Raising a lower bound a few operators at a time: 5 electrons in 5 orbitals of the aminomethyl radical with the three bonds at C in one plane

The aminomethyl radical (CH₄N, SMILES [CH2]N), with the three bonds at C in one plane. Bond lengths in Å: C–N 1.39; N–H6 1.01. We keep 5 electrons in 5 localized ROHF/6-31G* orbitals of the doublet, and freeze the other 12. Filled in the mean field: 1 = σ(C–N), 2 = σ(N–H6). Half filled: 3 = π*(C–N). Empty: 4 = σ*(N–H6), 5 = σ*(C–N).

Let a_p and b_p remove an up and a down electron from orbital p, and E_pq = a_p†a_q + b_p†b_q. Then H = Σ h_pq E_pq + ½ Σ (pq|rs) (E_pq E_rs − δ_qr E_ps) is defined by these rounded integrals, with h_pq = h_qp and (pq|rs) = (qp|rs) = (rs|pq). Any others are set to zero. That can drop small repulsion integrals. With that and the rounding, this H is only a model of the active space. Energies are in millihartree.
h11 = −3046, h22 = −2797, h33 = −1794, h44 = −1750, h55 = −1873, h12 = −220, h13 = −9, h14 = −36, h15 = 216, h23 = 10, h24 = −324, h25 = 61, h34 = 1, h35 = −13, h45 = 31
(11|11) = 779, (11|22) = 475, (11|33) = 458, (11|44) = 456, (11|55) = 686, (22|22) = 763, (22|33) = 311, (22|44) = 680, (22|55) = 458, (33|33) = 505, (33|44) = 295, (33|55) = 482, (44|44) = 667, (44|55) = 437, (55|55) = 673
(12|12) = 21, (13|13) = 20, (14|14) = 23, (15|15) = 156, (23|23) = 10, (24|24) = 170, (25|25) = 21, (34|34) = 6, (35|35) = 30, (45|45) = 20
(11|12) = 13, (11|13) = −6, (11|14) = −10, (11|15) = −65, (11|23) = 4, (11|24) = 123, (11|25) = −28, (11|34) = −12, (11|35) = −13, (11|45) = 9, (22|12) = 34, (22|13) = 14, (22|14) = 33, (22|15) = −109, (22|23) = −30, (22|24) = 51, (22|34) = 14, (22|35) = 12, (33|13) = −14, (33|14) = −5, (33|15) = 62, (33|23) = 15, (33|24) = 46, (33|25) = −17, (33|34) = −13, (33|35) = −8, (44|12) = 21, (44|13) = 14, (44|14) = 23, (44|15) = −109, (44|23) = −27, (44|24) = 14, (44|34) = 16, (44|35) = 9, (44|45) = 5, (55|12) = 10, (55|13) = −5, (55|14) = −7, (55|15) = −25, (55|23) = 5, (55|24) = 117, (55|25) = −23, (55|34) = −14, (55|35) = −4, (55|45) = 10
(12|14) = 18, (12|15) = −13, (12|24) = 13, (12|25) = −14, (12|35) = 5, (12|45) = −15, (13|15) = −17, (13|25) = 5, (13|35) = 18, (14|24) = −6, (14|25) = −13, (14|34) = 4, (14|45) = −18, (15|23) = 11, (15|24) = −54, (15|25) = −5, (15|35) = −5, (15|45) = −8, (23|24) = 7, (23|35) = −5, (24|25) = −4, (24|34) = −14, (24|45) = 10, (25|45) = 17

E₀ is the lowest energy of this finite-basis H for 5 electrons with total spin 1/2. ⟨H⟩ is linear in the moments γ_pq = ⟨E_pq⟩ and Γ(pq|rs) = ⟨E_pq E_rs⟩ − δ_qr γ_ps, the spin-free one- and two-electron reduced density matrices (RDMs). As H is real, we can take the state to be real, with γ_pq = γ_qp and Γ(pq|rs) = Γ(rs|pq) = Γ(qp|sr). Minimizing ⟨H⟩ over all values of the moments that meet a chosen set of necessary conditions is a semidefinite program, and gives a lower bound (the variational 2-RDM method, or bootstrap).

Our operators are the excitations E_pq, the triplet excitations M_pq = √6 b_p†a_q, the singlet pairs S_pq = b_q a_p + b_p a_q, the triplet pairs T_pq = √6 a_q a_p, the hole pairs S† and T†, and c_p = √2 a_p and c†. The square roots only clear fractions. Averaging a state over all directions of its spin leaves γ and Γ unchanged, so we always do so, for trial states too. Then γ and Γ determine the averages of our operators' products. Normal ordering gives
⟨M_pq†M_rs⟩ = 3δ_pr γ_qs − Γ(qp|rs) − 2Γ(qs|rp)
⟨S_pq†S_rs⟩ = Γ(pr|qs) + Γ(ps|qr)

The N-representability conditions that we impose are:
- Sum rules, two for the number of electrons and one for the total spin: Σ γ_pp = 5, Σ_r Γ(pq|rr) = 4γ_pq and Σ Γ(pq|qp) = −4.
- Box bounds: 0 ≤ γ_pp ≤ 2, 0 ≤ Γ(pp|qq) ≤ 4, and any other γ is within ±1 and Γ within ±2.
- ⟨A†A⟩ ≥ 0 for each single operator A above.
- The square O†O has ⟨O†O⟩ ≥ 0 for every real combination O of the operators in a chosen basis, so that their moment matrix ⟨A†B⟩ is positive semidefinite. It has a block for each type of operator, and the constant 1 counts as type E. Complete blocks give the P (S, T), Q (S†, T†) and G (E, M) conditions.

This H is small enough to diagonalize, so we do that first. To make a trial state, we take the main kets of the exact lowest state, and optimize and round their amplitudes. This trial state, which we don't normalize, gives an upper bound. In its kets, pq creates the singlet pair a_p†b_q† + a_q†b_p†, pp creates a_p†b_p†, and a lone p creates a_p†.
ψ = 500|11 22 3⟩ − 45|11 44 3⟩ − 35|22 55 3⟩ + 11|15 24 3⟩ − 10|13 22 5⟩ − 5|11 44 2⟩ − 5|12 44 3⟩ − 5|22 33 5⟩ − 4|11 55 3⟩ − 4|12 55 3⟩ + 4|14 25 3⟩ − 4|15 22 3⟩ − 4|22 44 3⟩ + 4|44 55 3⟩ + 3|11 23 5⟩
Its energy is U ≈ −8603.162, and its correlation energy, counted from its first ket, is 31. The orbitals hold 1.99, 1.98, 1.00, 0.02 and 0.01 electrons. By the gap we mean U minus the lower bound, and by a gain or loss a rise or fall of the lower bound. We also solve with complete blocks beforehand, and use that bound and E₀ to judge our progress and decide when to stop.

We start with these operators in the basis:
Complete blocks: E, S†
The bound is then −8618.25.

At each step we look for single operators or small groups that would rule out the current minimizer, and shortlist them, mainly by cheap estimates that use ψ. We try each candidate by solving again, and keep the one that raises the bound most per operator. Those that we show or work through are picked afterwards: the winner, and a sample that favours large gains and violations. Choices are made before rounding, and ties or very near ties are broken arbitrarily. Gains, losses and computed bounds follow from the rounded gaps, so a very small gain or loss shows as zero. Moments, matrix entries, weights and other diagnostics are each rounded from unrounded values, so they can disagree in the last digits, or show as zero when small. Numbers are computed in floating point unless they are called proved. Proved bounds are rounded outwards, and the windows between them come from the printed numbers, as do percentages. By the minimizer we mean the optimal moments, taken near their analytic centre if they aren't unique.

If a square averages to −v at the minimizer, forcing it up to zero should raise the bound by about kv²/2, where k is its stiffness. A new operator often gains more than that, since it allows other squares too. One extra solve gives the stiffness of every square: 1/k = gᵀ(∇²Φ)⁻¹g, where g is the gradient of that average with respect to the independent moments, and Φ = −μ Σ log det is the interior-point solver's barrier, summed over the blocks and scalar inequalities, at the central path's point with μ = gap/200.

Step 1. The gap is 15.09. We try 22 candidates, and show 11.
(a) The minimizer has Γ(35|35) = −0.058 (0.00 in ψ; coefficient 30 in ⟨H⟩, counting every term with this moment), Γ(33|33) = 0 and Γ(55|55) = 0.00. For O = S33 + S55,
⟨O†O⟩ = 2Γ(33|33) + 2Γ(55|55) + 4Γ(35|35) = 0.00 + 0.00 − 0.23 = −0.23, against 0.021 in ψ.
Adding S33 and S55 would give the enlarged matrix the lowest eigenvalue −0.11, whose eigenvector's square has stiffness 92, which suggests a gain of 0.56. They gain 0.60.
(b) The minimizer has Γ(12|22) = 0.028 (0.001 in ψ; coefficient 68 in ⟨H⟩), Γ(12|21) = −1.938 (−1.969 in ψ; coefficient 21 in ⟨H⟩), Γ(11|12) = 0.028 (0.002 in ψ; coefficient 26 in ⟨H⟩), γ11 = 1.98, γ12 = 0.031, γ22 = 1.973, Γ(11|11) = 1.98, Γ(11|22) = 3.921 and Γ(22|22) = 1.973. For O = M22 + 0.8 M12 + 0.4 M11,
⟨O†O⟩ = [3γ22 − 3Γ(22|22)] + 0.64[3γ22 − 2Γ(11|22) − Γ(12|21)] + 0.16[3γ11 − 3Γ(11|11)] − 4.8Γ(12|22) − 0.8[Γ(11|22) + 2Γ(12|21)] + 0.64[3γ12 − 3Γ(11|12)] = 0.000 + 0.010 + 0.000 − 0.134 − 0.036 + 0.006 = −0.154, against 0.021 in ψ.
Adding M11, M12 and M22 would give eigenvalue −0.086 and stiffness 640, so we expect 2.4. They gain 4.72.
(c) The minimizer has γ11 = 1.980 and Γ(11|11) = 1.980. For O = M11 + M22,
⟨O†O⟩ = [3γ11 − 3Γ(11|11)] + [3γ22 − 3Γ(22|22)] − 2[Γ(11|22) + 2Γ(12|21)] = 0.000 + 0.000 − 0.090 = −0.090, against 0.0069 in ψ.
Adding M11 and M22 would give eigenvalue −0.045 and stiffness 2300, so we expect 2.3. They gain 3.38.
Gains from other candidates: M11 and M21 → 2.47; M15, M24 and M42 → 2.94; M22 and M44 → 0.86; M24 and M42 → 1.66; M24, M42 and M51 → 2.84; S11, S33 and S55 → 0.97; T14† and T24† → 2.21; c1† and c2† → 0.30.
We keep M11 and M22.

The dual solution is a certificate: it writes ⟨H⟩ as the bound plus nonnegative terms, such as weighted squares. A term's slack is its value in ψ, so the slacks add up to the gap and show where the bound, or ψ, falls short. In a tight certificate, an operator's square can therefore have a large weight only if the operator nearly annihilates ψ. A certificate's split into squares isn't unique, so squares that we quote in different places can come from different splits.

Step 2. The gap is 11.71. We try 26 candidates, and show 8.
(a) The minimizer has Γ(15|51) = 0.010 (0.000 in ψ; coefficient 156 in ⟨H⟩), Γ(11|55) = 0.010 (0.003 in ψ), γ11 = 1.981, γ55 = 0.016, Γ(11|11) = 1.981 and Γ(55|55) = 0.009. For O = M11 + 0.7 M55,
⟨O†O⟩ = [3γ11 − 3Γ(11|11)] + 0.49[3γ55 − 3Γ(55|55)] − 1.4[Γ(11|55) + 2Γ(15|51)] = 0.000 + 0.010 − 0.042 = −0.032, against 0.0061 in ψ.
Adding M55 would give eigenvalue −0.023 and stiffness 2300, so we expect 0.61. It gains 1.21.
(b) The minimizer has Γ(35|35) = −0.062 (0.00 in ψ; coefficient 30 in ⟨H⟩) and Γ(33|33) = 0.01. For O = S33 + S55,
⟨O†O⟩ = 2Γ(33|33) + 2Γ(55|55) + 4Γ(35|35) = 0.02 + 0.02 − 0.25 = −0.21, against 0.021 in ψ.
Adding S33 and S55 would give eigenvalue −0.10 and stiffness 86, so we expect 0.43. They gain 0.47.
(c) The minimizer has Γ(12|22) = 0.020 (0.001 in ψ; coefficient 68 in ⟨H⟩), γ22 = 1.974 (1.982 in ψ), Γ(11|22) = 3.916, Γ(12|21) = −1.96 and Γ(22|22) = 1.974. For O = M22 + 0.7 M12,
⟨O†O⟩ = [3γ22 − 3Γ(22|22)] + 0.49[3γ22 − 2Γ(11|22) − Γ(12|21)] − 4.2Γ(12|22) = 0.000 + 0.025 − 0.084 = −0.059, against 0.016 in ψ.
Adding M12 would give eigenvalue −0.040 and stiffness 1000, so we expect 0.80. It gains 1.34.
Gains from other candidates: M21 → 1.25; M23 → 0.06; S11, S33 and S55 → 0.81; T14† and T24† → 0.82; T15† and T25† → 0.58.
We keep M12, which moves an electron from σ(N–H6) to σ(C–N) and flips its spin. Since M12 puts an electron into the nearly full σ(C–N), it nearly annihilates ψ, and its square averages to only 0.033 there. The new certificate has M12 in the square of M22 + 0.3 M12 − 0.29 M11, with weight 84.

Step 3. The gap is 10.37. We try 24 candidates, and show 6.
Terms with most slack, taking at most one from each block: the square of E35 + 0.56 E13 + 0.46 E22 − 1 + … with weight 86 has 1.9; the square of S14† + 0.87 S25† − 0.55 S11† + 0.21 S15† + … with weight 58 has 1.2; the square of M11 + 0.19 M22 − 0.11 M12 with weight 137 has 0.8.
(a) The minimizer has Γ(35|35) = −0.067 (0.00 in ψ; coefficient 30 in ⟨H⟩), Γ(33|33) = 0.01 and Γ(55|55) = 0.01. For O = S33 + S55,
⟨O†O⟩ = 2Γ(33|33) + 2Γ(55|55) + 4Γ(35|35) = 0.02 + 0.02 − 0.27 = −0.23, against 0.021 in ψ.
Adding S33 and S55 would give eigenvalue −0.12 and stiffness 86, so we expect 0.62. They gain 0.63.
(b) The minimizer has Γ(15|51) = 0.007 (0.000 in ψ; coefficient 156 in ⟨H⟩) and Γ(11|55) = 0.007 (0.003 in ψ). For A = M11 and B = M55,
⟨A†A⟩ = 3γ11 − 3Γ(11|11) = 0.001
⟨A†B⟩ = −Γ(11|55) − 2Γ(15|51) = −0.020, ⟨B†B⟩ = 3γ55 − 3Γ(55|55) = 0.028
So O = A + 0.5B has ⟨O†O⟩ = −0.012, against 0.0058 in ψ.
Adding M55 would give eigenvalue −0.013 and stiffness 5600, so we expect 0.47. It gains 1.06.
(c) The minimizer has Γ(11|11) = 1.98, Γ(13|13) = 0.01 and Γ(15|15) = −0.18. For O = S55 + 0.9 S33 + 0.1 S11,
⟨O†O⟩ = 2Γ(55|55) + 1.62Γ(33|33) + 0.02Γ(11|11) + 3.6Γ(35|35) + 0.4Γ(15|15) + 0.36Γ(13|13) = 0.02 + 0.02 + 0.04 − 0.24 − 0.07 + 0.00 = −0.23, against 0.005 in ψ.
Adding S11, S33 and S55 would give eigenvalue −0.14 and stiffness 88, so we expect 0.86. They gain 0.81.
Gains from other candidates: M13 → 0.07; M23 → 0.17; M54 → 0.06.
We keep M55, which flips the spin in σ*(C–N).

Step 4. The gap is 9.31. We try 25 candidates.
Slack in each block or other part of the certificate, leaving out any that rounds to zero: single operators 0.1, E 4.9, M 1.3, S† 3.0.
The off-diagonal moments that lower the minimizer's energy most, relative to ψ, are Γ(11|24) = −0.019 (0.000 in ψ; coefficient 246 in ⟨H⟩), Γ(15|15) = −0.169 (−0.139 in ψ; coefficient 156 in ⟨H⟩) and Γ(24|24) = −0.201 (−0.178 in ψ; coefficient 170 in ⟨H⟩).
As a check, we then solve for each operator not yet in block M, with these gains: M13 → 0.08; M14 → 0.02; M15 → 0.00; M21 → 0.20; M23 → 0.17; M24 → 0.04; M25 → 0.01; M31 → 0.02; M32 → 0.01; M33 → 0.02; M34 → 0.00; M35 → 0.02; M41 → 0.01; M42 → 0.02; M43 → 0.00; M44 → 0.65; M45 → 0.02; M51 → 0.00; M52 → 0.00; M53 → 0.00; M54 → 0.03.
The best of these is also the best of our candidates. We keep M44, which flips the spin in σ*(N–H6).

Step 5. The gap is 8.66. We try 25 candidates, and show 8.
The minimizer has Γ(35|35) = −0.055 (0.00 in ψ; coefficient 30 in ⟨H⟩), Γ(33|33) = 0.00 and Γ(55|55) = 0.01. For O = S33 + S55,
⟨O†O⟩ = 2Γ(33|33) + 2Γ(55|55) + 4Γ(35|35) = 0.00 + 0.02 − 0.22 = −0.20, against 0.021 in ψ.
Adding S33 and S55 would give eigenvalue −0.10 and stiffness 74, so we expect 0.37. They gain 0.40.
Other candidates:
add | lowest eigenvector of the enlarged matrix | eigenvalue −v | eigenvector's square in ψ | k | kv²/2 | gain
M15, M24, M42, M51 | 0.7 M15 − 0.7 M24 + 0.09 M42 + 0.09 M44 + … | −0.048 | 0.0090 | 1300 | 1.5 | 1.67
M15, M33, M51 | M15 + 0.2 M44 − 0.08 M51 + 0.07 M22 + … | −0.024 | 0.0076 | 1800 | 0.52 | 0.82
M21 | 0.7 M11 − 0.5 M22 + 0.4 M21 + 0.3 M55 + … | −0.0043 | 0.0069 | 6400 | 0.06 | 0.16
M45 | 0.6 M22 + 0.6 M44 + 0.6 M45 + 0.07 M12 + … | −0.0063 | 0.012 | 380 | 0.01 | 0.09
M54 | 0.7 M11 + 0.5 M55 − 0.3 M12 + 0.3 M54 + … | −0.0029 | 0.0081 | 1300 | 0.01 | 0.05
S11, S33, S55 | 0.7 S55 + 0.7 S33 + 0.06 S11 | −0.11 | 0.001 | 76 | 0.46 | 0.56
T15, T24 | 0.7 T15 − 0.7 T24 | −0.010 | 0.0014 | 3900 | 0.20 | 0.13
We keep M15, M24, M42 and M51. To see why M15 and M51 go together, note that M15|22 55 3⟩ = −M51|11 22 3⟩. These kets have amplitudes −35 and 500 in ψ, so they cancel in M15 − 0.07 M51. Its square averages to 0.0023 in ψ, against 0.032 for M15 alone. The new certificate has M51 in the square of M15 − 0.43 M24 − 0.28 M11 − 0.08 M51 + …, with weight 64, and its cross terms with M51 supply 33 of the coefficient 156 of Γ(15|15) in ⟨H⟩.

Step 6. The gap is 6.99. We try 22 candidates, and show 8.
Terms with most slack: the square of E35 + 0.91 E13 − 0.44 E15 − 1.1 + … with weight 75 has 2.4; the square of S22† + 0.82 S11† + 0.77 S33† − 0.54 S15† + … with weight 48 has 0.6; the square of M11 + 0.53 M55 − 0.24 M15 − 0.15 M44 + … with weight 98 has 0.5.
(a) The minimizer has Γ(44|55) = 0.012 (0.002 in ψ). For A = M44, B = M55 and C = M45,
⟨A†A⟩ = 3γ44 − 3Γ(44|44) = 0.0097
⟨A†B⟩ = −Γ(44|55) − 2Γ(45|54) = −0.0085, ⟨B†B⟩ = 3γ55 − 3Γ(55|55) = 0.008
⟨A†C⟩ = 3γ45 − 3Γ(44|45) = 0.0107, ⟨B†C⟩ = −3Γ(45|55) = 0.0025, ⟨C†C⟩ = 3γ55 − 2Γ(44|55) − Γ(45|54) = 0.022
So O = A + 0.9B − 0.5C has ⟨O†O⟩ = −0.0066, against 0.014 in ψ.
Adding M45 would give eigenvalue −0.0041 and stiffness 490, so we expect less than 0.01. It gains 0.04.
(b) The minimizer has Γ(13|35) = −0.10 (−0.03 in ψ; coefficient 36 in ⟨H⟩) and Γ(15|15) = −0.156 (−0.139 in ψ; coefficient 156 in ⟨H⟩). For A = M15, B = M51 and C = M33,
⟨A†A⟩ = 3γ55 − 2Γ(11|55) − Γ(15|51) = 0.038
⟨A†B⟩ = −3Γ(15|15) = 0.467, ⟨B†B⟩ = 3γ11 − 2Γ(11|55) − Γ(15|51) = 5.95
⟨A†C⟩ = −2Γ(13|35) − Γ(15|33) = 0.192, ⟨B†C⟩ = −2Γ(13|35) − Γ(15|33) = 0.19, ⟨C†C⟩ = 3γ33 − 3Γ(33|33) = 3.00
So O = A − 0.08B − 0.06C has ⟨O†O⟩ = −0.0091, against 0.0067 in ψ.
Adding M33 would give eigenvalue −0.011 and stiffness 8500, so we expect 0.51. It gains 0.68.
Gains from other candidates: M13 → 0.08; M43 → 0.10; S11, S33 and S55 → 0.44; S33 and S55 → 0.37; T13†, T15† and T24† → 0.15; T15† and T24† → 0.12.
We keep M33, which flips the spin in π*(C–N).

Step 7. The gap is 6.31. We try 22 candidates, and show 8.
Slack by part: single operators 0.1, E 3.9, M 1.1, S† 1.2.
Off the diagonal, the energy is lowered most by Γ(35|35) = −0.09 (0.00 in ψ; coefficient 30 in ⟨H⟩), Γ(11|24) = −0.010 (0.000 in ψ; coefficient 246 in ⟨H⟩) and Γ(15|15) = −0.153 (−0.139 in ψ; coefficient 156 in ⟨H⟩).
add | eigenvector | −v | in ψ | k | kv²/2 | gain
M13 | 0.7 M24 + 0.5 M13 − 0.3 M11 − 0.3 M55 + … | −0.0041 | 0.0059 | 2400 | 0.02 | 0.07
M35 | 0.7 M55 + 0.5 M24 − 0.4 M35 − 0.3 M22 + … | −0.0049 | 0.0049 | 1400 | 0.02 | 0.06
M35, M45, M53 | 0.8 M35 − 0.4 M24 − 0.4 M55 − 0.2 M45 + … | −0.015 | 0.026 | 440 | 0.05 | 0.13
M35, M53 | 0.7 M35 − 0.5 M55 − 0.4 M24 + 0.1 M22 + … | −0.014 | 0.024 | 510 | 0.05 | 0.10
S33, S44 | 0.8 S33 + 0.6 S44 | −0.037 | 0.012 | 44 | 0.03 | 0.06
S33, S55 | 0.7 S33 + 0.7 S55 | −0.17 | 0.010 | 88 | 1.3 | 1.11
T15†, T24† | 0.7 T15† − 0.7 T24† | −0.0042 | 0.0013 | 9700 | 0.09 | 0.11
T15†, T24†, T25† | 0.8 T15† − 0.6 T24† + 0.1 T25† | −0.0048 | 0.0013 | 11000 | 0.13 | 0.18
We keep S33 and S55. Since S55 takes an electron from the nearly empty σ*(C–N), it nearly annihilates ψ, and its square averages to only 0.020 there. The new certificate has S55 in the square of S33 + 0.33 S55, with weight 18, and its cross terms with S55 supply 24 of the coefficient 30 of Γ(35|35) in ⟨H⟩.

Step 8. The gap is 5.20. We try 46 candidates, and show 7.
Terms with most slack: the square of E15 − 0.83 E22 − 0.81 E44 + 2.44 + … with weight 102 has 0.9; the square of M15 − 0.69 M11 − 0.56 M55 + 0.1 M44 + … with weight 87 has 0.6.
Gains from some candidates: M13 → 0.13; M31 → 0.12; M32 → 0.10; S44 → 0.08; T15 and T24 → 0.05; T24 and T25 → 0.00; T15† and T24† → 0.04.
A larger group can help where its members can't. So when progress is slow, we may also add many of a block's operators at once, and repeatedly drop those that the certificate needs least. Of the groups along the way that are small enough for one step (never over 14) and keep over 15% of the gain that the pruning starts with, we take the one that gains most per operator. Blocks that are hardly violated or lack fewer than four operators are left out. A dash means that the operators added gain too little to be worth pruning, or that pruning left no such group.
block | lowest eigenvalue if complete | missing operators | gain from all | group left by pruning | its gain | per operator
M | −0.015 | 15 | 1.14 | M25, M31, M32, M43 | 0.50 | 0.13
S | −0.090 | 13 | 1.11 | S11, S12, S13, S22, S23, S35, S44 | 0.97 | 0.14
T | −0.0042 | 10 | 0.16 | – | – | –
T† | −0.0043 | 10 | 0.15 | – | – | –
We keep S11, S12, S13, S22, S23, S35 and S44.

Step 9. The gap is 4.23. We try 26 candidates, and show 11.
Slack by part: E 1.74, M 1.17, S 0.56, S† 0.76.
(a) The minimizer has Γ(34|43) = −0.014 (−0.009 in ψ; coefficient 6 in ⟨H⟩) and Γ(23|24) = −0.011 (0.000 in ψ; coefficient 14 in ⟨H⟩). For A = S34, B = S44 and C = S22,
⟨A†A⟩ = Γ(33|44) + Γ(34|43) = 0.0027
⟨A†B⟩ = 2Γ(34|44) = −0.0019, ⟨B†B⟩ = 2Γ(44|44) = 0.0363
⟨A†C⟩ = 2Γ(23|24) = −0.022, ⟨B†C⟩ = 2Γ(24|24) = −0.361, ⟨C†C⟩ = 2Γ(22|22) = 3.96
So O = A + 0.9B + 0.09C has ⟨O†O⟩ = −0.0017, against 0.011 in ψ.
Adding S34 would give eigenvalue −0.0030 and stiffness 1800, so we expect 0.01. It gains 0.01.
(b) The minimizer has Γ(13|35) = −0.07 (−0.03 in ψ; coefficient 36 in ⟨H⟩) and Γ(15|15) = −0.149 (−0.139 in ψ; coefficient 156 in ⟨H⟩). For A = M15, B = M51, C = M33 and D = M31,
⟨A†A⟩ = 3γ55 − 2Γ(11|55) − Γ(15|51) = 0.04074
⟨A†B⟩ = −3Γ(15|15) = 0.4455, ⟨B†B⟩ = 3γ11 − 2Γ(11|55) − Γ(15|51) = 5.952
⟨A†C⟩ = −2Γ(13|35) − Γ(15|33) = 0.1404, ⟨B†C⟩ = −2Γ(13|35) − Γ(15|33) = 0.140, ⟨C†C⟩ = 3γ33 − 3Γ(33|33) = 3.00
⟨A†D⟩ = −3Γ(13|15) = −0.0797, ⟨B†D⟩ = −2Γ(11|35) − Γ(13|51) = −0.018, ⟨C†D⟩ = 3γ13 − 3Γ(13|33) = −0.001, ⟨D†D⟩ = 3γ11 − 2Γ(11|33) − Γ(13|31) = 2.98
So O = A − 0.074B − 0.04C + 0.026D has ⟨O†O⟩ = −0.00026, against 0.0029 in ψ.
Adding M31 would give eigenvalue −0.0022 and stiffness 44000, so we expect 0.11. It gains 0.21.
Gains from other candidates: M13 → 0.20; M23 → 0.08; M41 → 0.03; M43 → 0.02; M53 → 0.02; S15 → 0.02; S45 → 0.01; T15 and T24 → 0.14; T15† and T24† → 0.13.
We keep M31, which moves an electron from σ(C–N) to π*(C–N) and flips its spin.

Step 10. The gap is 4.02. We try 25 candidates, and show 9.
Off the diagonal, the energy is lowered most by Γ(11|24) = −0.009 (0.000 in ψ; coefficient 246 in ⟨H⟩), Γ(15|15) = −0.149 (−0.139 in ψ; coefficient 156 in ⟨H⟩) and Γ(14|22) = −0.020 (0.000 in ψ; coefficient 66 in ⟨H⟩).
add | eigenvector | −v | in ψ | k | kv²/2 | gain
M13 | 0.7 M24 − 0.4 M11 + 0.4 M13 − 0.3 M55 + … | −0.0051 | 0.0057 | 2900 | 0.04 | 0.12
M32 | 0.9 M15 + 0.3 M24 − 0.1 M55 − 0.03 M32 + … | −0.0028 | 0.0062 | 23000 | 0.09 | 0.18
M34 | 0.7 M55 − 0.5 M15 + 0.3 M24 − 0.2 M34 + … | −0.0024 | 0.0043 | 3800 | 0.01 | 0.05
M35 | 0.7 M55 − 0.4 M35 − 0.4 M44 + 0.4 M11 + … | −0.0032 | 0.0057 | 2600 | 0.01 | 0.04
M43 | 0.8 M24 − 0.4 M55 + 0.3 M15 + 0.018 M43 + … | −0.00071 | 0.0040 | 24000 | 0.01 | 0.02
S15 | 0.6 S35 − 0.6 S44 + 0.5 S15 + 0.2 S33 + … | −0.00089 | 0.0042 | 13000 | 0.01 | 0.01
S24 | 0.8 S35 − 0.5 S24 − 0.2 S33 − 0.2 S55 + … | −0.0021 | 0.010 | 3300 | 0.01 | 0.01
S45 | 0.6 S33 − 0.6 S45 − 0.4 S44 + 0.2 S55 + … | −0.0075 | 0.0011 | 55 | <0.01 | 0.01
T15, T24 | 0.7 T15 − 0.7 T24 | −0.0073 | 0.0013 | 8500 | 0.23 | 0.16
We keep M32, which moves an electron from σ(N–H6) to π*(C–N) and flips its spin.

Step 11. The gap is 3.84. We try 29 candidates, and show 12.
(a) The minimizer has Γ(55|55) = 0.014 (0.010 in ψ) and Γ(15|53) = −0.0031 (−0.0003 in ψ; coefficient −10 in ⟨H⟩). For A = M55, B = M11 and C = M13,
⟨A†A⟩ = 3γ55 − 3Γ(55|55) = 0.0017
⟨A†B⟩ = −Γ(11|55) − 2Γ(15|51) = −0.0023, ⟨B†B⟩ = 3γ11 − 3Γ(11|11) = 0.0034
⟨A†C⟩ = −Γ(13|55) − 2Γ(15|53) = 0.0048, ⟨B†C⟩ = 3γ13 − 3Γ(11|13) = 0.0041, ⟨C†C⟩ = 3γ33 − 2Γ(11|33) − Γ(13|31) = 0.021
So O = A + 0.7B − 0.4C has ⟨O†O⟩ = −0.0026, against 0.0081 in ψ.
Adding M13 would give eigenvalue −0.0047 and stiffness 2700, so we expect 0.03. It gains 0.11.
(b) The minimizer has Γ(44|45) = −0.0020 (0.0006 in ψ; coefficient 10 in ⟨H⟩) and γ45 = 0.0030 (0.0011 in ψ; coefficient 62 in ⟨H⟩). For A = M44 and B = M45,
⟨A†A⟩ = 3γ44 − 3Γ(44|44) = 0.0036
⟨A†B⟩ = 3γ45 − 3Γ(44|45) = 0.0149, ⟨B†B⟩ = 3γ55 − 2Γ(44|55) − Γ(45|54) = 0.027
So O = A − 0.5B has ⟨O†O⟩ = −0.0046, against 0.011 in ψ.
Adding M45 would give eigenvalue −0.0057 and stiffness 870, so we expect 0.01. It gains 0.08.
Gains from other candidates: M14 → 0.04; M25 → 0.10; M35 → 0.06; M35, M45 and M54 → 0.16; M52 → 0.02; S24 → 0.02; S45 → 0.01; T15 and T24 → 0.10; T13†, T15† and T24† → 0.12; T15† and T24† → 0.10.
We keep M13, which moves an electron from π*(C–N) to σ(C–N) and flips its spin.

With 22 operators added, the bound is −8606.89 and the gap is 3.73. We stop here to keep the program small.

To judge what completing one block would gain, we can add up kv²/2 over the negative eigenvectors that it would have at the last minimizer:
block | lowest eigenvalue | Σ kv²/2 | gain
M | −0.011 | 0.14 | 0.53
S | −0.0090 | 0.01 | 0.14
T | −0.0067 | 0.14 | 0.14
T† | −0.0071 | 0.20 | 0.21
Completing every block, which gives all of P, Q and G, would leave a gap of 2.844. Adding the T1 and T2 conditions as well, ⟨O†O + OO†⟩ ≥ 0 for every cubic O, would leave 0.420.

To see which of the first 10 choices still matter, we take each out of the final basis in turn:
operators | gain when added | loss if removed now
M11, M22 | 3.38 | 2.33
M12 | 1.34 | 0.16
M55 | 1.06 | 0.66
M44 | 0.65 | 1.02
M15, M24, M42, M51 | 1.67 | 3.67
M33 | 0.68 | 1.87
S33, S55 | 1.11 | 2.10
S11, S12, S13, S22, S23, S35, S44 | 0.97 | 1.10
M31 | 0.21 | 0.16
M32 | 0.18 | 0.17

A cheaper search takes the candidate with the highest score per operator at each step, without trying the others. Let −v be the lowest eigenvalue that the candidate's block would have at the minimizer, and s the average in ψ of that eigenvector's square. To offset the factors √6, we divide the violations in blocks M, T and T† by 3 before comparing them. From the same start, each score picks up to 19 operators, and stops sooner if it finds no candidate that fits. These are its picks, and the gap after each:
By the violation v: S33 and S55 → 14.49; S11 → 14.12; S22 and S44 → 13.57; S45 → 13.38; S12 → 12.36; M12 and M22 → 10.17; S34 → 10.11; M44 and M45 → 8.74; M11 → 8.07; S13 and S35 → 7.95; S23 → 7.79; S15 → 7.72; S24 → 7.62; M55 → 7.24.
By the relative violation v/(v + s): M11 and M22 → 11.71; M44 → 10.73; M12 → 9.53; M55 → 8.66; S33 and S55 → 8.26; S11 → 8.10; S24 → 8.00; S45 → 7.98; S44 → 7.95; S22 → 7.71; S12 → 7.63; S15 → 7.58; S23 → 7.44; S13 → 7.34; T15† and T24† → 7.04; M15 → 6.95.
By their product v²/(v + s): S33 and S55 → 14.49; S11 → 14.12; S22 and S44 → 13.57; S45 → 13.38; S12 → 12.36; M12 and M22 → 10.17; S24 → 9.96; M11 → 9.05; S15 → 8.96; M55 → 7.98; M15, M24, M42 and M51 → 6.63; M33 → 5.26; S13 → 5.07.
By the estimate kv²/2, capped at gap × v/(v + s): M11 and M22 → 11.71; M12 → 10.37; M55 → 9.31; M15, M24, M42 and M51 → 7.38; M33 → 6.66; S33 and S55 → 5.66; M44 → 5.20; S44 → 5.12; S11 and S22 → 4.82; T15 and T24 → 4.54; M31 → 4.34; M32 → 4.15.
The search above, which also added many operators at once and pruned them, left 4.23 after 19 operators.

The sum-of-squares certificate for the conditions that we chose, rounded to rational numbers and verified in exact arithmetic, proves E₀ ≥ −8606.90. These are some of its main squares:
weight | operator | slack
439 | E24 − 0.16 E15 + 0.11 E11 − 0.26 + … | 0.17
412 | E15 − 0.45 E11 − 0.43 E55 + 1.56 + … | 0.31
271 | E22 + 0.96 E44 + 0.29 E12 − 1.97 + … | 0.25
175 | E11 + 0.99 E55 − 0.29 E12 − 2 + … | 0.14
171 | M15 − 0.25 M55 − 0.2 M11 − 0.11 M24 + … | 0.49
98 | S22† + 0.26 S11† + 0.17 S12† + 0.15 S24† + … | 0.09
The sum E11 + E55 counts the electrons in σ(C–N) and σ*(C–N) together, and that number fluctuates much less than its parts: its variance is 0.0010 in ψ, against 0.022 for E11 alone.

With the trial state, we have proved −8606.90 ≤ E₀ ≤ −8603.16, a window of 3.74, or 12% of ψ's correlation energy. Our earlier diagonalization gave E₀ ≈ −8603.49, so the lower bound is off by 3.41 and the upper by 0.33.